Raising a lower bound with dressed operators: two O–O σ bonds and two lone pairs of trioxidane with its O1–O2 and O2–O3 bonds stretched to 2.10 Å

Trioxidane (H₂O₃, SMILES OOO, with its heavy atoms numbered from the left), with its O1–O2 and O2–O3 bonds stretched from 1.39 to 2.10 Å. We keep 8 electrons in 6 atom-centred combinations of RHF/6-31G orbitals, and freeze the other 18. They are 1 = sp(O1), 2 = p(O1), 3 = p(O1→O2), 4 = p(O2→O1), 5 = p(O2→O3), 6 = p(O3→O2).

Let a_p and b_p remove an up and a down electron from orbital p, and E_pq = a_p†a_q + b_p†b_q. Then H = Σ h_pq E_pq + ½ Σ (pq|rs) (E_pq E_rs − δ_qr E_ps) is defined by these rounded integrals, with h_pq = h_qp and (pq|rs) = (qp|rs) = (rs|pq). Any others are set to zero. That can drop small repulsion integrals. With that and the rounding, this H is only a model of the active space. Energies are in millihartree.
h11 = −4530, h22 = −4039, h33 = −4086, h44 = −2990, h55 = −2881, h66 = −1975, h12 = 6, h13 = −160, h14 = −31, h15 = 5, h16 = −5, h23 = 2, h25 = −1, h26 = 2, h34 = −17, h35 = 2, h36 = −4, h45 = −30, h46 = −10, h56 = −69
(11|11) = 892, (11|22) = 749, (11|33) = 739, (11|44) = 268, (11|55) = 239, (11|66) = 156, (22|22) = 795, (22|33) = 711, (22|44) = 266, (22|55) = 239, (22|66) = 158, (33|33) = 790, (33|44) = 300, (33|55) = 263, (33|66) = 164, (44|44) = 801, (44|55) = 714, (44|66) = 263, (55|55) = 802, (55|66) = 300, (66|66) = 791
(12|12) = 123, (13|13) = 118, (23|23) = 41, (34|34) = 6, (45|45) = 43, (56|56) = 6
(11|13) = −10, (11|14) = 2, (11|25) = 5, (11|34) = −16, (11|46) = 2, (22|13) = 7, (22|14) = 2, (22|25) = 5, (22|34) = −14, (22|46) = 2, (33|13) = 28, (33|14) = 3, (33|25) = 3, (33|34) = −13, (33|46) = 2, (44|13) = 41, (44|14) = −13, (44|15) = 2, (44|25) = 2, (44|34) = −12, (44|35) = 2, (44|45) = 3, (44|46) = 4, (44|56) = −14, (55|13) = 32, (55|14) = −13, (55|15) = 2, (55|25) = 4, (55|34) = −13, (55|35) = 3, (55|45) = 3, (55|46) = 3, (55|56) = −12, (66|12) = −7, (66|13) = 12, (66|14) = −2, (66|16) = −2, (66|23) = −3, (66|24) = −2, (66|35) = 2, (66|56) = −13
(12|23) = 11, (12|35) = −2, (12|45) = −3, (13|14) = −5, (13|34) = 6, (23|45) = −2

E₀ is the lowest energy of this finite-basis H for 8 electrons with total spin 0. ⟨H⟩ is linear in the moments γ_pq = ⟨E_pq⟩ and Γ(pq|rs) = ⟨E_pq E_rs⟩ − δ_qr γ_ps, the spin-free one- and two-electron reduced density matrices (RDMs). As H is real, we can take the state to be real, with γ_pq = γ_qp and Γ(pq|rs) = Γ(rs|pq) = Γ(qp|sr). Minimizing ⟨H⟩ over all values of the moments that meet a chosen set of necessary conditions is a semidefinite program, and gives a lower bound (the variational 2-RDM method, or bootstrap).

Our operators are the excitations E_pq, the triplet excitations M_pq = √6 b_p†a_q, the singlet pairs S_pq = b_q a_p + b_p a_q, the triplet pairs T_pq = √6 a_q a_p, the hole pairs S† and T†, and c_p = √2 a_p and c†. The square roots only clear fractions. Averaging a state over all directions of its spin leaves γ and Γ unchanged, so we always do so, for trial states too. Then γ and Γ determine the averages of our operators' products, through ⟨a_p†a_q⟩ = γ_pq/2, ⟨a_p†b_r†b_s a_q⟩ = [2Γ(pq|rs) + Γ(ps|rq)]/6 and ⟨a_p†a_r†a_s a_q⟩ = [Γ(pq|rs) − Γ(ps|rq)]/6, and the same with a and b exchanged.

The N-representability conditions that we impose are:
- Sum rules, two for the number of electrons and one for the total spin: Σ γ_pp = 8, Σ_r Γ(pq|rr) = 7γ_pq and Σ_r Γ(pr|rq) = −2γ_pq.
- The square O†O has ⟨O†O⟩ ≥ 0 for every real combination O of the operators in a chosen basis, so that their moment matrix ⟨A†B⟩ is positive semidefinite. It has a block for each type of operator, and the constant 1 counts as type E. Complete blocks give the P (S, T), Q (S†, T†) and G (E, M) conditions.

For a cubic operator O, the three-body terms cancel in the anticommutator {O†, O} = O†O + OO†, which we take as its square. So ⟨{O†, O}⟩ ≥ 0 is one more condition on the same moments (Erdahl). Cubic operators in the basis get blocks of their own, with entries ⟨{A†, B}⟩. The blocks Ec and Ma hold the products E_pq c_r (spin 1/2) and M_pq a_r (spin 3/2), and if complete they give the T2 condition. Sc and Ta hold S_pq c_r (spin 1/2) and T_pq a_r (spin 3/2), and give T1. Not all are independent, as S_pq c_r + S_qr c_p + S_rp c_q = 0.

This H is small enough to diagonalize, so we do that first. To make a trial state, we take the main kets of the exact lowest state, and optimize and round their amplitudes. This trial state, which we don't normalize, gives an upper bound. In its kets, pq creates the singlet pair a_p†b_q† + a_q†b_p†, and pp creates a_p†b_p†.
ψ = 200|11 22 34 56⟩ + 68|11 22 44 56⟩ + 66|11 22 34 55⟩ + 56|11 22 34 66⟩ + 54|11 22 33 56⟩ + 43|11 22 36 45⟩ + 30|11 22 44 66⟩ + 29|11 22 33 55⟩ + 21|11 22 44 55⟩ + 19|11 26 33 55⟩ − 17|14 22 33 56⟩ − 15|11 22 36 55⟩ − 14|11 22 36 44⟩ + 12|11 26 34 55⟩ + 11|11 22 33 66⟩ − 8|13 22 44 56⟩ − 7|22 33 44 56⟩ + 6|11 22 33 46⟩ − 6|14 22 33 66⟩ + 5|11 22 35 66⟩ + 5|11 26 33 45⟩ − 5|16 22 33 45⟩ − 4|11 25 33 66⟩ − 4|11 25 34 66⟩ + 4|16 22 33 55⟩ + 4|16 22 34 55⟩ − 3|11 33 44 56⟩ − 3|13 22 44 55⟩ − 3|14 22 33 55⟩ − 3|15 22 34 66⟩ − 3|15 22 36 44⟩ − 3|22 33 44 66⟩ − 2|11 22 35 44⟩ + 2|11 26 44 55⟩ − 2|11 33 44 66⟩ − 2|13 22 44 66⟩ − 2|15 22 33 66⟩ − 2|22 33 44 55⟩ + |11 22 33 45⟩ − |11 22 46 55⟩ − |11 26 35 44⟩ − |13 22 45 66⟩ + |13 22 46 55⟩
Its energy is U ≈ −17396.214, and its correlation energy, counted from the determinant of its most occupied natural orbitals, is 254. The orbitals hold 1.99, 1.99, 0.99, 1.02, 1.02 and 0.99 electrons. By the gap we mean U minus the lower bound, and by a gain or loss a rise or fall of the lower bound. We also use E₀ to judge our progress and decide when to stop.

We start with every linear and quadratic operator in the basis. The bound is then −17404.54.

The solver's cost grows with the size of the moment matrix, so here we add dressed operators: fixed combinations of up to 4 terms, each of which takes only one row. To find candidates, we take the matrix that each cubic block would have if it were complete, as 1 − θ times its value at the minimizer plus θ times its value in ψ. We search it for small submatrices with a negative eigenvalue, and round the lowest eigenvectors of the most promising. There are three ways to use each: imposing only its own square, adding it to the basis as one operator, so that it can mix with the others in its block, and adding each of its terms separately. Each way includes the one before. At each step we try each candidate as one operator, and keep the one that gains most. Afterwards we compare the three ways for the winner and a random sample of the others. Choices are made before rounding, and ties or very near ties are broken arbitrarily. Gains, losses and computed bounds follow from the rounded gaps, so a very small gain or loss shows as zero. Moments, matrix entries, weights and other diagnostics are each rounded from unrounded values, so they can disagree in the last digits, or show as zero when small. Numbers are computed in floating point unless they are called proved. Proved bounds are rounded outwards, and the windows between them come from the printed numbers, as do percentages. By the minimizer we mean the optimal moments, taken near their analytic centre if they aren't unique.

The dual solution is a certificate: it writes ⟨H⟩ as the bound plus nonnegative terms, such as weighted squares. A term's slack is its value in ψ, so the slacks add up to the gap and show where the bound, or ψ, falls short. In a tight certificate, an operator's square can therefore have a large weight only if the operator nearly annihilates ψ. A certificate's split into squares isn't unique, so squares that we quote in different places can come from different splits. If a square averages to −v at the minimizer, forcing it up to zero should raise the bound by about kv²/2, where k is its stiffness. A new operator often gains more than that, since it allows other squares too. One extra solve gives the stiffness of every square: 1/k = gᵀ(∇²Φ)⁻¹g, where g is the gradient of that average with respect to the independent moments, and Φ = −μ Σ log det is the interior-point solver's barrier, summed over the blocks and scalar inequalities, at the central path's point with μ = gap/200.

Step 1. The gap is 8.33. We try 14 candidates, and show 5.
Slack in each block or other part of the certificate, leaving out any that rounds to zero: E 4.0, M 1.7, S 0.2, S† 1.3, T† 1.1.
Terms with most slack, taking at most one from each block: the square of E66 + 0.98 E55 + 0.89 E44 − 3.51 + … with weight 324 has 1.6; the square of M56 + 0.65 M66 + 0.5 M44 + 0.41 M33 + … with weight 19 has 1.1.
The off-diagonal moments that lower the minimizer's energy most, relative to ψ, are Γ(13|31) = −1.004 (−0.980 in ψ; coefficient 118 in ⟨H⟩, counting every term with this moment), Γ(45|54) = −0.80 (−0.75 in ψ; coefficient 43 in ⟨H⟩), Γ(11|25) = −0.23 (−0.14 in ψ; coefficient 10 in ⟨H⟩) and Γ(45|45) = −0.012 (0.005 in ψ; coefficient 43 in ⟨H⟩).
The minimizer has Γ(45|54) = −0.804 (−0.75 in ψ; coefficient 43 in ⟨H⟩), γ55 = 1.038 (1.024 in ψ), γ44 = 1.029, γ66 = 0.995, Γ(44|55) = 1.030, Γ(44|66) = 1.037, Γ(46|64) = −0.217, Γ(55|66) = 0.932 and Γ(56|65) = 0.812. For O = S45c6 + 0.3 S56c4,
⟨{O†, O}⟩ = [4 − 2γ44 − 2γ55 − 2γ66 + 2Γ(44|55) + Γ(44|66) + 2Γ(45|54) + Γ(55|66)] + 0.09[4 − 2γ44 − 2γ55 − 2γ66 + Γ(44|55) + Γ(44|66) + 2Γ(55|66) + 2Γ(56|65)] + 0.6[γ44 + γ55 + γ66 + Γ(46|64) − 2 − Γ(44|55) − Γ(45|54) − Γ(55|66) − Γ(56|65)] = 0.297 + 0.309 − 0.675 = −0.069, against 0.022 in ψ.
θ | O | ⟨{O†, O}⟩ | in ψ | k | kv²/2 | gain from its square | as one operator | as separate terms
0 | E54c3 − 0.5 E53c4 | −0.16 | 0.060 | 83 | 1.1 | 0.93 | 0.93 | 0.93
0.7 | E54c3 − 0.5 E53c4 + 0.4 E64c4 − 0.2 E43c3 | −0.20 | 0.034 | 80 | 1.6 | 1.29 | 1.29 | 1.32
0 | M33a4 + 0.3 M64a6 − 0.2 M34a5 + 0.2 M53a6 | −0.15 | 0.016 | 75 | 0.84 | 0.95 | 0.95 | 1.08
0.7 | S45c6 − 0.4 S46c5 + 0.3 S66c3 | −0.18 | 0.016 | 85 | 1.4 | 1.11 | 1.11 | 1.17
0 | S45c6 + 0.3 S56c4 | −0.069 | 0.022 | 380 | 0.90 | 0.87 | 0.87 | 0.96
We keep E54c3 − 0.5 E53c4 + 0.4 E64c4 − 0.2 E43c3. To see why E54c3 and E53c4 go together, note that (E54c3)†|11 22 34 56⟩ = (E53c4)†|11 22 34 56⟩ and (E54c3)†|11 22 36 45⟩ = −2 (E53c4)†|11 22 34 56⟩. In ψ, |11 22 34 56⟩ and |11 22 36 45⟩ have amplitudes 200 and 43, so they cancel in the adjoint of E54c3 − 0.57 E53c4. Its square averages to 0.070 in ψ, against 0.42 for E54c3 alone.

Step 2. The gap is 7.04. We try 12 candidates, and show 5.
The minimizer has Γ(33|33) = 0.20 (0.11 in ψ). For A = M33a4 and B = M54a5,
⟨{A†, A}⟩ = 3γ33 − 3Γ(33|33) − Γ(33|44) − 2Γ(34|43) = 0.037
⟨{A†, B}⟩ = Γ(33|55) + 2Γ(35|53) = 0.57, ⟨{B†, B}⟩ = 3γ55 − Γ(44|55) − 2Γ(45|54) − 3Γ(55|55) = 3.09
So O = A − 0.2B has ⟨{O†, O}⟩ = −0.067, against 0.031 in ψ.
θ | O | ⟨{O†, O}⟩ | in ψ | k | kv²/2 | gain from its square | as one operator | as separate terms
0 | E36c5 − 0.5 E35c6 − 0.5 E45c6 + 0.3 E46c5 | −0.16 | 0.075 | 55 | 0.70 | 0.53 | 0.54 | 0.57
0.7 | M33a4 − 0.3 M34a5 + 0.24 M64a6 | −0.14 | 0.028 | 62 | 0.61 | 0.53 | 0.53 | 0.59
0 | M33a4 − 0.2 M54a5 | −0.067 | 0.031 | 200 | 0.45 | 0.42 | 0.42 | 0.43
0 | M33a4 − 0.3 M63a5 + 0.3 M64a6 | −0.13 | 0.036 | 76 | 0.64 | 0.55 | 0.55 | 0.56
0 | S36c5 − 0.6 S35c6 − 0.3 S24c6 + 0.3 S44c6 | −0.18 | 0.090 | 27 | 0.44 | 0.41 | 0.41 | 0.50
We keep M33a4 − 0.3 M63a5 + 0.3 M64a6. Note that M33a4|11 22 36 45⟩ = −M64a6|11 22 34 56⟩. These kets have amplitudes 43 and 200 in ψ, so they cancel in M33a4 + 0.21 M64a6. Its square averages to 0.047 in ψ, against 0.15 for M33a4 alone.

Step 3. The gap is 6.49. We try 11 candidates, and show 5.
The minimizer has Γ(33|55) = 1.11 (1.02 in ψ) and Γ(25|43) = −0.22 (−0.11 in ψ; coefficient 0 in ⟨H⟩). For A = M35a6, B = M45a6, C = M32a6 and D = M34a6,
⟨{A†, A}⟩ = 3γ33 − 2Γ(33|55) − 2Γ(33|66) − Γ(35|53) − Γ(36|63) + Γ(55|66) − Γ(56|65) = 0.00
⟨{A†, B}⟩ = 3γ34 − 2Γ(34|55) − 2Γ(34|66) − Γ(35|54) − Γ(36|64) = 0.044, ⟨{B†, B}⟩ = 3γ44 − 2Γ(44|55) − 2Γ(44|66) − Γ(45|54) − Γ(46|64) + Γ(55|66) − Γ(56|65) = 0.12
⟨{A†, C}⟩ = −Γ(23|35) − 2Γ(25|33) + Γ(25|66) − Γ(26|65) = −0.10, ⟨{B†, C}⟩ = −Γ(23|45) − 2Γ(25|43) = 0.38, ⟨{C†, C}⟩ = 3γ33 − 2Γ(22|33) + Γ(22|66) − Γ(23|32) − Γ(26|62) − 2Γ(33|66) − Γ(36|63) = 1.75
⟨{A†, D}⟩ = −2Γ(33|45) − Γ(34|53) + Γ(45|66) − Γ(46|65) = −0.01, ⟨{B†, D}⟩ = −3Γ(34|54) = −0.16, ⟨{C†, D}⟩ = −Γ(23|34) − 2Γ(24|33) + Γ(24|66) − Γ(26|64) = −0.05, ⟨{D†, D}⟩ = 3γ33 − 2Γ(33|44) − 2Γ(33|66) − Γ(34|43) − Γ(36|63) + Γ(44|66) − Γ(46|64) = 0.47
So O = A − B + 0.3C − 0.3D has ⟨{O†, O}⟩ = −0.14, against 0.050 in ψ.
θ | O | ⟨{O†, O}⟩ | in ψ | k | kv²/2 | gain from its square | as one operator | as separate terms
0 | M35a6 − M45a6 + 0.3 M32a6 − 0.3 M34a6 | −0.14 | 0.050 | 19 | 0.19 | 0.18 | 0.19 | 0.21
0.7 | M35a6 − 0.9 M45a6 + 0.2 M32a6 − 0.2 M34a6 | −0.12 | 0.013 | 27 | 0.19 | 0.20 | 0.20 | 0.21
0 | S45c6 + 0.3 S56c4 | −0.027 | 0.022 | 220 | 0.08 | 0.09 | 0.09 | 0.13
0 | S45c6 + 0.6 S66c5 − 0.5 S46c5 | −0.15 | 0.039 | 21 | 0.24 | 0.24 | 0.24 | 0.24
0.7 | S45c6 + 0.7 S66c5 − 0.4 S46c5 + 0.2 S66c3 | −0.16 | 0.018 | 22 | 0.28 | 0.28 | 0.28 | 0.31
We keep S45c6 + 0.7 S66c5 − 0.4 S46c5 + 0.2 S66c3. Note that S45c6|11 22 34 56⟩ = S46c5|11 22 34 56⟩ and S45c6|11 22 36 45⟩ = −2 S46c5|11 22 34 56⟩. In ψ, |11 22 34 56⟩ and |11 22 36 45⟩ have amplitudes 200 and 43, so they cancel in S45c6 − 0.57 S46c5. Its square averages to 0.046 in ψ, against 0.41 for S45c6 alone.

Step 4. The gap is 6.21. We try 11 candidates, and show 5.
Slack by part: E 3.0, M 0.6, S 0.2, S† 1.1, T† 0.8, Ec 0.2, Ma 0.2, Sc 0.1.
The minimizer has Γ(35|54) = −0.324 (−0.292 in ψ; coefficient 0 in ⟨H⟩) and Γ(35|53) = −0.27 (−0.21 in ψ; coefficient 0 in ⟨H⟩). For A = E36c5, B = E45c6, C = E35c6 and D = E46c5,
⟨{A†, A}⟩ = 2γ33 − Γ(33|55) + 2Γ(36|63) + Γ(55|66) = 0.417
⟨{A†, B}⟩ = −γ34 − Γ(35|54) − Γ(36|64) = 0.042, ⟨{B†, B}⟩ = 2γ44 − Γ(44|66) + 2Γ(45|54) + Γ(55|66) = 0.435
⟨{A†, C}⟩ = −γ33 − Γ(35|53) − Γ(36|63) + Γ(56|65) = 0.746, ⟨{B†, C}⟩ = 2γ34 − Γ(34|66) + 2Γ(35|54) = −0.036, ⟨{C†, C}⟩ = 2γ33 − Γ(33|66) + 2Γ(35|53) + Γ(55|66) = 1.43
⟨{A†, D}⟩ = 2γ34 − Γ(34|55) + 2Γ(36|64) = −0.044, ⟨{B†, D}⟩ = −γ44 − Γ(45|54) − Γ(46|64) + Γ(56|65) = 0.734, ⟨{C†, D}⟩ = −γ34 − Γ(35|54) − Γ(36|64) = 0.04, ⟨{D†, D}⟩ = 2γ44 − Γ(44|55) + 2Γ(46|64) + Γ(55|66) = 1.49
So O = A − 0.8B − 0.5C + 0.4D has ⟨{O†, O}⟩ = −0.072, against 0.093 in ψ.
θ | O | ⟨{O†, O}⟩ | in ψ | k | kv²/2 | gain from its square | as one operator | as separate terms
0 | E36c5 − 0.8 E45c6 − 0.5 E35c6 + 0.4 E46c5 | −0.072 | 0.093 | 34 | 0.09 | 0.09 | 0.10 | 0.11
0.7 | M33a4 + 0.5 M53a4 − 0.3 M34a5 + 0.27 M64a6 | −0.084 | 0.023 | 23 | 0.08 | 0.09 | 0.15 | 0.19
0 | M33a4 − 0.3 M34a5 + 0.3 M43a4 + 0.2 M64a6 | −0.073 | 0.046 | 77 | 0.21 | 0.20 | 0.30 | 0.33
0 | S66c5 + 0.9 S55c6 + 0.6 S66c4 + 0.2 S35c6 | −0.13 | 0.060 | 15 | 0.13 | 0.11 | 0.12 | 0.28
0 | S66c5 + 0.8 S55c6 + 0.3 S66c4 | −0.086 | 0.020 | 30 | 0.11 | 0.09 | 0.09 | 0.17
We keep M33a4 − 0.3 M34a5 + 0.3 M43a4 + 0.2 M64a6.

Step 5. The gap is 5.91. We try 12 candidates, and show 5.
Terms with most slack: the square of E66 + 0.8 E55 + 0.77 E44 − 3.12 + … with weight 379 has 1.8; the square of S45† + 0.8 S55† + 0.46 S36† + 0.4 S35† + … with weight 9.3 has 0.6.
The minimizer has Γ(33|55) = 1.11 (1.02 in ψ) and Γ(55|55) = 0.18 (0.14 in ψ). For A = M35a6, B = M55a6 and C = M44a6,
⟨{A†, A}⟩ = 3γ33 − 2Γ(33|55) − 2Γ(33|66) − Γ(35|53) − Γ(36|63) + Γ(55|66) − Γ(56|65) = 0.00
⟨{A†, B}⟩ = 3γ35 − 3Γ(35|55) − 2Γ(35|66) − Γ(36|65) = 0.026, ⟨{B†, B}⟩ = 3γ55 − 3Γ(55|55) − Γ(55|66) − 2Γ(56|65) = 0.14
⟨{A†, C}⟩ = −2Γ(34|45) − Γ(35|44) = −0.12, ⟨{B†, C}⟩ = −Γ(44|55) − 2Γ(45|54) = 0.54, ⟨{C†, C}⟩ = 3γ44 − 3Γ(44|44) − Γ(44|66) − 2Γ(46|64) = 1.98
So O = A − B + 0.3C has ⟨{O†, O}⟩ = −0.13, against 0.033 in ψ.
θ | O | ⟨{O†, O}⟩ | in ψ | k | kv²/2 | gain from its square | as one operator | as separate terms
0 | E45c6 − 0.5 E46c5 + 0.3 E36c2 − 0.3 E56c6 | −0.039 | 0.054 | 90 | 0.07 | 0.08 | 0.11 | 0.11
0 | M35a6 − M55a6 + 0.3 M44a6 | −0.13 | 0.033 | 14 | 0.12 | 0.12 | 0.14 | 0.25
0 | S66c5 + 0.8 S55c6 + 0.3 S55c4 + 0.2 S44c6 | −0.11 | 0.035 | 40 | 0.24 | 0.16 | 0.21 | 0.29
0 | S66c5 + 0.7 S55c6 + 0.2 S55c4 | −0.073 | 0.011 | 52 | 0.14 | 0.10 | 0.16 | 0.22
0 | S66c5 − 0.9 S45c6 + 0.7 S55c6 + 0.5 S46c5 | −0.18 | 0.044 | 8.7 | 0.14 | 0.14 | 0.15 | 0.21
We keep S66c5 + 0.8 S55c6 + 0.3 S55c4 + 0.2 S44c6. Note that S55c6|11 22 36 55⟩ = S55c4|11 22 34 55⟩. These kets have amplitudes −15 and 66 in ψ, so they cancel in S55c6 + 0.23 S55c4. Its square averages to 0.035 in ψ, against 0.054 for S55c6 alone.

Step 6. The gap is 5.70. We try 8 candidates, and show 5.
Off the diagonal, the energy is lowered most by Γ(13|31) = −1.015 (−0.980 in ψ; coefficient 118 in ⟨H⟩), Γ(45|54) = −0.784 (−0.754 in ψ; coefficient 43 in ⟨H⟩), Γ(11|25) = −0.25 (−0.14 in ψ; coefficient 10 in ⟨H⟩) and Γ(13|55) = 0.051 (0.060 in ψ; coefficient 64 in ⟨H⟩).
The minimizer has Γ(25|43) = −0.24 (−0.11 in ψ; coefficient 0 in ⟨H⟩) and Γ(33|55) = 1.10 (1.02 in ψ). For A = M45a6, B = M35a6, C = M32a6 and D = M34a6,
⟨{A†, A}⟩ = 3γ44 − 2Γ(44|55) − 2Γ(44|66) − Γ(45|54) − Γ(46|64) + Γ(55|66) − Γ(56|65) = 0.10
⟨{A†, B}⟩ = 3γ34 − 2Γ(34|55) − 2Γ(34|66) − Γ(35|54) − Γ(36|64) = 0.043, ⟨{B†, B}⟩ = 3γ33 − 2Γ(33|55) − 2Γ(33|66) − Γ(35|53) − Γ(36|63) + Γ(55|66) − Γ(56|65) = 0.01
⟨{A†, C}⟩ = −Γ(23|45) − 2Γ(25|43) = 0.40, ⟨{B†, C}⟩ = −Γ(23|35) − 2Γ(25|33) + Γ(25|66) − Γ(26|65) = −0.10, ⟨{C†, C}⟩ = 3γ33 − 2Γ(22|33) + Γ(22|66) − Γ(23|32) − Γ(26|62) − 2Γ(33|66) − Γ(36|63) = 1.76
⟨{A†, D}⟩ = −3Γ(34|54) = −0.12, ⟨{B†, D}⟩ = −2Γ(33|45) − Γ(34|53) + Γ(45|66) − Γ(46|65) = −0.01, ⟨{C†, D}⟩ = −Γ(23|34) − 2Γ(24|33) + Γ(24|66) − Γ(26|64) = −0.04, ⟨{D†, D}⟩ = 3γ33 − 2Γ(33|44) − 2Γ(33|66) − Γ(34|43) − Γ(36|63) + Γ(44|66) − Γ(46|64) = 0.44
So O = A − 0.9B − 0.3C + 0.2D has ⟨{O†, O}⟩ = −0.13, against 0.046 in ψ.
θ | O | ⟨{O†, O}⟩ | in ψ | k | kv²/2 | gain from its square | as one operator | as separate terms
0 | M45a6 − 0.9 M35a6 − 0.3 M32a6 + 0.2 M34a6 | −0.13 | 0.046 | 24 | 0.20 | 0.22 | 0.22 | 0.26
0 | M35a6 − 0.9 M55a6 + 0.3 M44a6 | −0.090 | 0.034 | 18 | 0.07 | 0.08 | 0.10 | 0.17
0 | M33a4 + 0.7 M43a4 − 0.2 M53a5 + 0.2 M64a6 | −0.046 | 0.076 | 51 | 0.05 | 0.06 | 0.14 | 0.22
0 | S66c5 − 0.3 S33c6 + 0.3 S55c6 + 0.2 S44c6 | −0.051 | 0.016 | 23 | 0.03 | 0.03 | 0.12 | 0.16
0.7 | S66c5 + 0.3 S55c6 − 0.2 S33c6 + 0.2 S44c6 | −0.045 | 0.010 | 46 | 0.05 | 0.05 | 0.12 | 0.16
We keep M45a6 − 0.9 M35a6 − 0.3 M32a6 + 0.2 M34a6.

Step 7. The gap is 5.48. We try 9 candidates, and show 4.
The minimizer has Γ(33|55) = 1.10 (1.02 in ψ) and Γ(55|55) = 0.18 (0.14 in ψ). For A = M35a6, B = M55a6 and C = M44a6,
⟨{A†, A}⟩ = 3γ33 − 2Γ(33|55) − 2Γ(33|66) − Γ(35|53) − Γ(36|63) + Γ(55|66) − Γ(56|65) = 0.02
⟨{A†, B}⟩ = 3γ35 − 3Γ(35|55) − 2Γ(35|66) − Γ(36|65) = 0.024, ⟨{B†, B}⟩ = 3γ55 − 3Γ(55|55) − Γ(55|66) − 2Γ(56|65) = 0.15
⟨{A†, C}⟩ = −2Γ(34|45) − Γ(35|44) = −0.10, ⟨{B†, C}⟩ = −Γ(44|55) − 2Γ(45|54) = 0.53, ⟨{C†, C}⟩ = 3γ44 − 3Γ(44|44) − Γ(44|66) − 2Γ(46|64) = 1.97
So O = A − B + 0.3C has ⟨{O†, O}⟩ = −0.079, against 0.033 in ψ.
θ | O | ⟨{O†, O}⟩ | in ψ | k | kv²/2 | gain from its square | as one operator | as separate terms
0 | E36c6 − 0.6 E35c5 + 0.4 E45c6 | −0.013 | 0.025 | 290 | 0.02 | 0.03 | 0.05 | 0.08
0 | M35a6 − M55a6 + 0.3 M44a6 | −0.079 | 0.033 | 14 | 0.04 | 0.06 | 0.10 | 0.15
0 | M35a6 − M55a6 + 0.3 M44a6 + 0.2 M24a6 | −0.12 | 0.073 | 12 | 0.09 | 0.09 | 0.11 | 0.22
0 | S66c5 − 0.3 S33c6 + 0.2 S44c6 | −0.042 | 0.015 | 23 | 0.02 | 0.02 | 0.11 | 0.20
We keep M35a6 − M55a6 + 0.3 M44a6 + 0.2 M24a6. Note that M55a6|11 22 36 45⟩ = M44a6|11 22 34 56⟩. These kets have amplitudes 43 and 200 in ψ, so they cancel in M55a6 − 0.21 M44a6. Its square averages to 0.027 in ψ, against 0.14 for M55a6 alone.

Step 8. The gap is 5.37. We try 8 candidates, and show 5.
The minimizer has γ55 = 1.040 (1.024 in ψ) and Γ(35|36) = −0.033 (0.000 in ψ; coefficient 0 in ⟨H⟩). For A = S66c5, B = S55c6 and C = S33c6,
⟨{A†, A}⟩ = 8 − 4γ55 − 8γ66 + 4Γ(55|66) + 4Γ(66|66) = 0.009
⟨{A†, B}⟩ = 4γ56 − 4Γ(55|56) − 4Γ(56|66) = −0.054, ⟨{B†, B}⟩ = 8 − 8γ55 − 4γ66 + 4Γ(55|55) + 4Γ(55|66) = 0.12
⟨{A†, C}⟩ = −4Γ(35|36) = 0.13, ⟨{B†, C}⟩ = 4Γ(35|35) = −0.01, ⟨{C†, C}⟩ = 8 − 8γ33 − 4γ66 + 4Γ(33|33) + 4Γ(33|66) = 0.57
So O = A + 0.3B − 0.2C has ⟨{O†, O}⟩ = −0.041, against 0.020 in ψ.
θ | O | ⟨{O†, O}⟩ | in ψ | k | kv²/2 | gain from its square | as one operator | as separate terms
0 | E54c3 − 0.9 E24c4 − 0.5 E53c4 − 0.3 E24c3 | −0.036 | 0.077 | 44 | 0.03 | 0.03 | 0.10 | 0.15
0 | M33a4 + 0.4 M64a5 + 0.3 M54a6 + 0.2 M64a6 | −0.023 | 0.050 | 21 | 0.01 | 0.01 | 0.07 | 0.19
0 | S66c5 + 0.3 S55c6 − 0.2 S33c6 | −0.041 | 0.020 | 42 | 0.04 | 0.03 | 0.13 | 0.20
0.7 | S66c5 + 0.3 S55c6 − 0.1 S33c6 | −0.032 | 0.0070 | 130 | 0.07 | 0.06 | 0.16 | 0.20
0 | S44c3 + 0.8 S55c4 − 0.5 S66c4 + 0.2 S25c4 | −0.091 | 0.081 | 10 | 0.04 | 0.04 | 0.09 | 0.14
We keep S66c5 + 0.3 S55c6 − 0.1 S33c6.

Step 9. The gap is 5.21. We try 8 candidates, and show 5.
The minimizer has γ33 = 1.03 (0.99 in ψ) and Γ(35|45) = 0.017 (0.001 in ψ; coefficient 0 in ⟨H⟩). For A = S66c4, B = S44c3, C = S55c4 and D = S56c3,
⟨{A†, A}⟩ = 8 − 4γ44 − 8γ66 + 4Γ(44|66) + 4Γ(66|66) = 0.48
⟨{A†, B}⟩ = −4Γ(36|46) = 0.032, ⟨{B†, B}⟩ = 8 − 4γ33 − 8γ44 + 4Γ(33|44) + 4Γ(44|44) = 0.04
⟨{A†, C}⟩ = 4Γ(56|56) = 0.385, ⟨{B†, C}⟩ = −4Γ(35|45) = −0.070, ⟨{C†, C}⟩ = 8 − 4γ44 − 8γ55 + 4Γ(44|55) + 4Γ(55|55) = 0.38
⟨{A†, D}⟩ = 2Γ(34|56) = 1.06, ⟨{B†, D}⟩ = 4Γ(45|46) = 0.01, ⟨{C†, D}⟩ = 2Γ(34|65) = 0.51, ⟨{D†, D}⟩ = 4 − 2γ33 − 2γ55 − 2γ66 + Γ(33|55) + Γ(33|66) + 2Γ(55|66) + 2Γ(56|65) = 3.36
So O = A − 0.9B − 0.8C − 0.2D has ⟨{O†, O}⟩ = −0.14, against 0.077 in ψ.
θ | O | ⟨{O†, O}⟩ | in ψ | k | kv²/2 | gain from its square | as one operator | as separate terms
0 | E45c6 + 0.6 E36c6 − 0.34 E46c5 + 0.3 E36c2 | −0.023 | 0.043 | 93 | 0.02 | 0.03 | 0.03 | 0.03
0 | M35a6 + 0.6 M64a5 + 0.5 M54a6 + 0.2 M24a6 | −0.039 | 0.048 | 35 | 0.03 | 0.02 | 0.08 | 0.20
0 | S66c4 − 0.9 S44c3 − 0.8 S55c4 − 0.2 S56c3 | −0.14 | 0.077 | 7.6 | 0.07 | 0.06 | 0.09 | 0.22
0.7 | S66c4 − 0.9 S55c4 − 0.8 S44c3 − 0.1 S56c3 | −0.11 | 0.042 | 9.1 | 0.06 | 0.05 | 0.08 | 0.22
0 | S45c6 − 0.4 S46c5 + 0.3 S55c3 − 0.2 S45c2 | −0.030 | 0.017 | 55 | 0.02 | 0.03 | 0.11 | 0.15
We keep S45c6 − 0.4 S46c5 + 0.3 S55c3 − 0.2 S45c2.

Step 10. The gap is 5.10. We try 11 candidates, and show 6.
The minimizer has Γ(33|33) = 0.19 (0.11 in ψ). For A = M33a4, B = M64a6 and C = M43a5,
⟨{A†, A}⟩ = 3γ33 − 3Γ(33|33) − Γ(33|44) − 2Γ(34|43) = 0.135
⟨{A†, B}⟩ = Γ(33|66) + 2Γ(36|63) = −0.529, ⟨{B†, B}⟩ = 3γ66 − Γ(44|66) − 2Γ(46|64) − 3Γ(66|66) = 1.97
⟨{A†, C}⟩ = −3Γ(34|54) = −0.091, ⟨{B†, C}⟩ = 0, ⟨{C†, C}⟩ = 3γ44 − 2Γ(33|44) + Γ(33|55) − Γ(34|43) − Γ(35|53) − 2Γ(44|55) − Γ(45|54) = 0.53
So O = A + 0.3B + 0.2C has ⟨{O†, O}⟩ = −0.020, against 0.046 in ψ.
θ | O | ⟨{O†, O}⟩ | in ψ | k | kv²/2 | gain from its square | as one operator | as separate terms
0 | M33a4 + 0.3 M64a6 + 0.2 M43a5 + 0.2 M53a6 | −0.035 | 0.019 | 150 | 0.09 | 0.09 | 0.18 | 0.31
0 | M33a4 + 0.3 M64a6 + 0.2 M43a5 | −0.020 | 0.046 | 140 | 0.03 | 0.03 | 0.14 | 0.19
0 | M33a4 − 0.4 M55a6 + 0.3 M64a6 + 0.2 M44a6 | −0.027 | 0.047 | 100 | 0.04 | 0.03 | 0.14 | 0.21
0 | S45c3 − 0.5 S35c4 + 0.2 S44c5 + 0.1 S25c4 | −0.022 | 0.052 | 74 | 0.02 | 0.02 | 0.04 | 0.08
0.7 | S66c5 + 0.4 S55c6 + 0.1 S66c4 | −0.0090 | 0.0023 | 340 | 0.01 | 0.01 | 0.02 | 0.06
0 | S66c5 + 0.3 S55c6 − 0.1 S46c3 | −0.014 | 0.017 | 220 | 0.02 | 0.01 | 0.05 | 0.07
We keep M33a4 + 0.3 M64a6 + 0.2 M43a5 + 0.2 M53a6.

Step 11. The gap is 4.92. We try 9 candidates, and show 5.
The minimizer has γ33 = 1.03 (0.99 in ψ) and Γ(35|45) = 0.016 (0.001 in ψ; coefficient 0 in ⟨H⟩). For A = S44c3, B = S55c4, C = S66c4 and D = S25c4,
⟨{A†, A}⟩ = 8 − 4γ33 − 8γ44 + 4Γ(33|44) + 4Γ(44|44) = 0.027
⟨{A†, B}⟩ = −4Γ(35|45) = −0.064, ⟨{B†, B}⟩ = 8 − 4γ44 − 8γ55 + 4Γ(44|55) + 4Γ(55|55) = 0.38
⟨{A†, C}⟩ = −4Γ(36|46) = 0.014, ⟨{B†, C}⟩ = 4Γ(56|56) = 0.387, ⟨{C†, C}⟩ = 8 − 4γ44 − 8γ66 + 4Γ(44|66) + 4Γ(66|66) = 0.48
⟨{A†, D}⟩ = −2Γ(23|54) − 2Γ(24|53) = −0.09, ⟨{B†, D}⟩ = −4γ25 + 2Γ(25|44) + 4Γ(25|55) = −0.14, ⟨{C†, D}⟩ = 4Γ(26|56) = 0.05, ⟨{D†, D}⟩ = 4 − 2γ22 − 2γ44 − 2γ55 + Γ(22|44) + 2Γ(22|55) + 2Γ(25|52) + Γ(44|55) = 1.10
So O = A + 0.8B − 0.6C + 0.2D has ⟨{O†, O}⟩ = −0.10, against 0.065 in ψ.
θ | O | ⟨{O†, O}⟩ | in ψ | k | kv²/2 | gain from its square | as one operator | as separate terms
0 | E54c3 − 0.5 E53c4 + 0.1 E46c4 + 0.1 E52c4 | −0.026 | 0.085 | 120 | 0.04 | 0.03 | 0.10 | 0.12
0 | E54c3 − 0.5 E53c4 + 0.1 E52c4 | −0.016 | 0.060 | 180 | 0.02 | 0.03 | 0.06 | 0.08
0 | M35a6 + 0.6 M54a6 + 0.6 M64a5 − 0.2 M23a6 | −0.029 | 0.058 | 29 | 0.01 | 0.01 | 0.08 | 0.11
0 | S44c3 + 0.8 S55c4 − 0.6 S66c4 + 0.2 S25c4 | −0.10 | 0.065 | 13 | 0.07 | 0.04 | 0.05 | 0.08
0 | S66c5 + 0.1 S34c6 | −0.010 | 0.038 | 140 | 0.01 | 0.00 | 0.07 | 0.08
We keep E54c3 − 0.5 E53c4 + 0.1 E46c4 + 0.1 E52c4.

Step 12. The gap is 4.82. We try 7 candidates, and show 4.
θ | O | ⟨{O†, O}⟩ | in ψ | k | kv²/2 | gain from its square | as one operator | as separate terms
0 | S66c4 − 0.9 S44c3 − 0.8 S55c4 − 0.2 S56c3 | −0.11 | 0.077 | 9.1 | 0.06 | 0.04 | 0.06 | 0.19
0 | S44c3 + 0.7 S55c4 − 0.6 S66c4 | −0.036 | 0.050 | 13 | 0.01 | 0.00 | 0.01 | 0.04
0 | S66c4 − 0.9 S44c3 − 0.9 S55c4 + 0.3 S35c6 | −0.11 | 0.092 | 8.1 | 0.05 | 0.04 | 0.05 | 0.17
0 | S66c4 − 0.8 S55c4 + 0.3 S35c6 | −0.010 | 0.061 | 93 | <0.01 | 0.00 | 0.06 | 0.10
We keep S66c4 − 0.8 S55c4 + 0.3 S35c6.

Step 13. The gap is 4.76. We try 8 candidates, and show 4.
θ | O | ⟨{O†, O}⟩ | in ψ | k | kv²/2 | gain from its square | as one operator | as separate terms
0 | M25a6 − 0.8 M34a6 − 0.5 M43a6 − 0.14 M44a5 | −0.039 | 0.080 | 23 | 0.02 | 0.02 | 0.07 | 0.11
0 | S44c3 + 0.8 S55c4 − 0.6 S66c4 + 0.2 S25c4 | −0.072 | 0.065 | 13 | 0.03 | 0.03 | 0.15 | 0.21
0 | S45c3 − 0.5 S35c4 + 0.5 S44c5 − 0.3 S33c5 | −0.042 | 0.063 | 8.3 | 0.01 | 0.01 | 0.06 | 0.16
0 | S66c4 − 0.8 S55c4 + 0.3 S35c6 + 0.3 S66c3 | −0.014 | 0.082 | 140 | 0.01 | 0.02 | 0.09 | 0.14
We keep S44c3 + 0.8 S55c4 − 0.6 S66c4 + 0.2 S25c4.

Step 14. The gap is 4.61. We try 9 candidates, and show 5.
Slack by part: E 2.17, M 0.31, S 0.04, S† 0.72, T† 0.47, Ec 0.19, Ma 0.34, Sc 0.37.
θ | O | ⟨{O†, O}⟩ | in ψ | k | kv²/2 | gain from its square | as one operator | as separate terms
0 | M25a6 − 0.55 M34a6 − 0.5 M43a6 + 0.25 M34a5 | −0.0024 | 0.076 | 32 | <0.01 | 0.00 | 0.06 | 0.11
0 | S66c5 + 0.4 S55c6 − 0.1 S46c3 + 0.1 S66c4 | −0.011 | 0.017 | 250 | 0.02 | 0.02 | 0.06 | 0.11
0 | S45c3 − 0.7 S44c3 − 0.4 S35c4 + 0.2 S44c6 | −0.019 | 0.037 | 30 | 0.01 | 0.01 | 0.06 | 0.18
0 | S66c5 + 0.4 S55c6 − 0.1 S66c2 | −0.0033 | 0.0063 | 510 | <0.01 | 0.01 | 0.04 | 0.09
0 | S66c5 + 0.3 S55c6 − 0.03 S35c6 | −0.0026 | 0.0023 | 930 | <0.01 | 0.01 | 0.03 | 0.07
We keep S45c3 − 0.7 S44c3 − 0.4 S35c4 + 0.2 S44c6.

Step 15. The gap is 4.55. We try 9 candidates, and show 6.
θ | O | ⟨{O†, O}⟩ | in ψ | k | kv²/2 | gain from its square | as one operator | as separate terms
0 | E24c4 − 0.8 E54c3 + 0.4 E53c4 + 0.3 E24c3 | −0.022 | 0.056 | 71 | 0.02 | 0.03 | 0.06 | 0.11
0 | M25a6 − 0.8 M34a6 − 0.6 M43a6 − 0.14 M44a5 | −0.016 | 0.081 | 21 | <0.01 | 0.01 | 0.08 | 0.13
0 | S66c5 + 0.3 S55c6 − 0.1 S46c3 | −0.0095 | 0.017 | 310 | 0.01 | 0.01 | 0.05 | 0.11
0 | S66c4 − 0.9 S55c4 + 0.2 S35c6 + 0.2 S55c3 | −0.021 | 0.026 | 330 | 0.07 | 0.07 | 0.12 | 0.20
0 | S66c4 − 0.8 S55c4 + 0.3 S66c3 + 0.25 S35c6 | −0.017 | 0.061 | 160 | 0.02 | 0.03 | 0.13 | 0.18
0 | S66c5 + 0.3 S55c6 − 0.1 S36c4 | −0.0082 | 0.0073 | 770 | 0.03 | 0.03 | 0.07 | 0.11
We keep S66c4 − 0.8 S55c4 + 0.3 S66c3 + 0.25 S35c6.

Step 16. The gap is 4.42. We try 9 candidates, and show 5.
Terms with most slack: the square of E44 + 0.99 E55 + 0.93 E66 − 3.46 + … with weight 269 has 1.1; the square of S66c4 − 0.8 S55c4 + 0.33 S45c6 + 0.28 S35c6 + … with weight 7.5 has 0.37.
θ | O | ⟨{O†, O}⟩ | in ψ | k | kv²/2 | gain from its square | as one operator | as separate terms
0 | M25a6 − 0.7 M34a6 − 0.5 M43a6 − 0.1 M44a5 | −0.014 | 0.070 | 29 | <0.01 | 0.00 | 0.07 | 0.12
0 | S66c5 + 0.4 S55c6 + 0.1 S66c4 | −0.0055 | 0.0023 | 860 | 0.01 | 0.01 | 0.04 | 0.11
0.7 | S66c5 + 0.3 S55c6 + 0.07 S66c4 + 0.03 S46c5 | −0.0070 | 0.00070 | 1300 | 0.03 | 0.03 | 0.06 | 0.14
0 | S66c5 + 0.3 S55c6 − 0.1 S36c4 + 0.05 S46c5 | −0.011 | 0.0060 | 970 | 0.06 | 0.05 | 0.09 | 0.17
0 | S66c5 + 0.3 S55c6 + 0.05 S46c5 | −0.0039 | 0.0022 | 1300 | 0.01 | 0.01 | 0.06 | 0.11
We keep S66c5 + 0.3 S55c6 − 0.1 S36c4 + 0.05 S46c5.

Step 17. The gap is 4.33. We try 8 candidates, and show 5.
θ | O | ⟨{O†, O}⟩ | in ψ | k | kv²/2 | gain from its square | as one operator | as separate terms
0 | E24c4 − 0.8 E54c3 + 0.4 E53c4 + 0.3 E24c3 | −0.029 | 0.056 | 69 | 0.03 | 0.04 | 0.05 | 0.10
0 | E36c6 − 0.7 E35c5 + 0.26 E45c6 − 0.02 E44c5 | −0.0016 | 0.011 | 1500 | <0.01 | 0.00 | 0.01 | 0.01
0 | M63a4 + 0.6 M53a4 | −0.0035 | 0.017 | 61 | <0.01 | 0.00 | 0.01 | 0.02
0 | S44c3 + 0.2 S44c5 − 0.1 S14c3 + 0.1 S26c4 | −0.018 | 0.017 | 64 | 0.01 | 0.01 | 0.06 | 0.18
0 | S66c5 − 0.8 S66c2 + 0.3 S56c2 | −0.021 | 0.0070 | 110 | 0.02 | 0.04 | 0.11 | 0.13
We keep S66c5 − 0.8 S66c2 + 0.3 S56c2.

Step 18. The gap is 4.22. We try 7 candidates, and show 5.
θ | O | ⟨{O†, O}⟩ | in ψ | k | kv²/2 | gain from its square | as one operator | as separate terms
0 | E54c3 − 0.5 E53c4 − 0.3 E24c4 − 0.08 E55c3 | −0.0036 | 0.059 | 180 | <0.01 | 0.01 | 0.03 | 0.05
0 | M52a6 + 0.9 M42a3 − 0.27 M52a5 − 0.23 M42a4 | −0.0036 | 0.11 | 50 | <0.01 | 0.00 | 0.02 | 0.04
0 | M63a4 + 0.6 M53a4 − 0.1 M32a4 | −0.0082 | 0.022 | 80 | <0.01 | 0.01 | 0.02 | 0.02
0 | S44c3 + 0.2 S44c5 − 0.1 S14c3 + 0.1 S26c4 | −0.019 | 0.017 | 71 | 0.01 | 0.02 | 0.05 | 0.16
0 | S66c4 − 0.8 S55c4 + 0.24 S35c6 + 0.2 S55c3 | −0.0057 | 0.033 | 670 | 0.01 | 0.02 | 0.06 | 0.11
We keep S66c4 − 0.8 S55c4 + 0.24 S35c6 + 0.2 S55c3.

With 18 dressed operators, the bound is −17400.37 and the gap is 4.16. We stop here to keep the program small. The operators' squares alone would leave a gap of 4.97, and their separate terms (39 operators) would leave 3.75.
For comparison, a greedy search with up to 18 plain operators, which also adds many operators at once and prunes them, picks these, with the gap after each: S45c6 and S46c5 → 7.37; M33a4, M34a5 and M64a6 → 6.46; M43a4 → 6.22; S45c2, S55c3, S55c6 and S66c5 → 5.53; M53a5 → 5.37; S33c5, S35c6, S44c3, S55c4 and S66c4 → 4.70; S25c4 and S66c3 → 4.41.

Completing every cubic block would leave a gap of 0.733.

The sum-of-squares certificate for the conditions that we chose, rounded to rational numbers and verified in exact arithmetic, proves E₀ ≥ −17400.38. These are some of its main squares:
weight | operator | slack
340 | E44 + 0.96 E55 + 0.45 E66 − 2.84 + … | 0.96
240 | E66 + 0.18 E56 − 0.18 E65 − 1.2 + … | 0.62
223 | S13† + 0.18 S33† + 0.11 S34† + 0.08 S11† + … | 0.02
35 | M14 + 0.41 M44 + 0.34 M22 + 0.32 M55 + … | 0.02
26 | S55† + 0.78 S66† + 0.62 S56† + 0.43 S45† + … | 0.08
16 | M66 + 0.95 M33 + 0.9 M22 + 0.89 M44 + … | 0.16
The sum E55 + E66 counts the electrons in p(O2→O3) and p(O3→O2) together, and that number fluctuates much less than its parts: its variance is 0.015 in ψ, against 0.12 for E55 alone.

With the trial state, we have proved −17400.38 ≤ E₀ ≤ −17396.21, a window of 4.17, or 1.6% of ψ's correlation energy. Our earlier diagonalization gave E₀ ≈ −17396.41, so the lower bound is off by 3.97 and the upper by 0.20.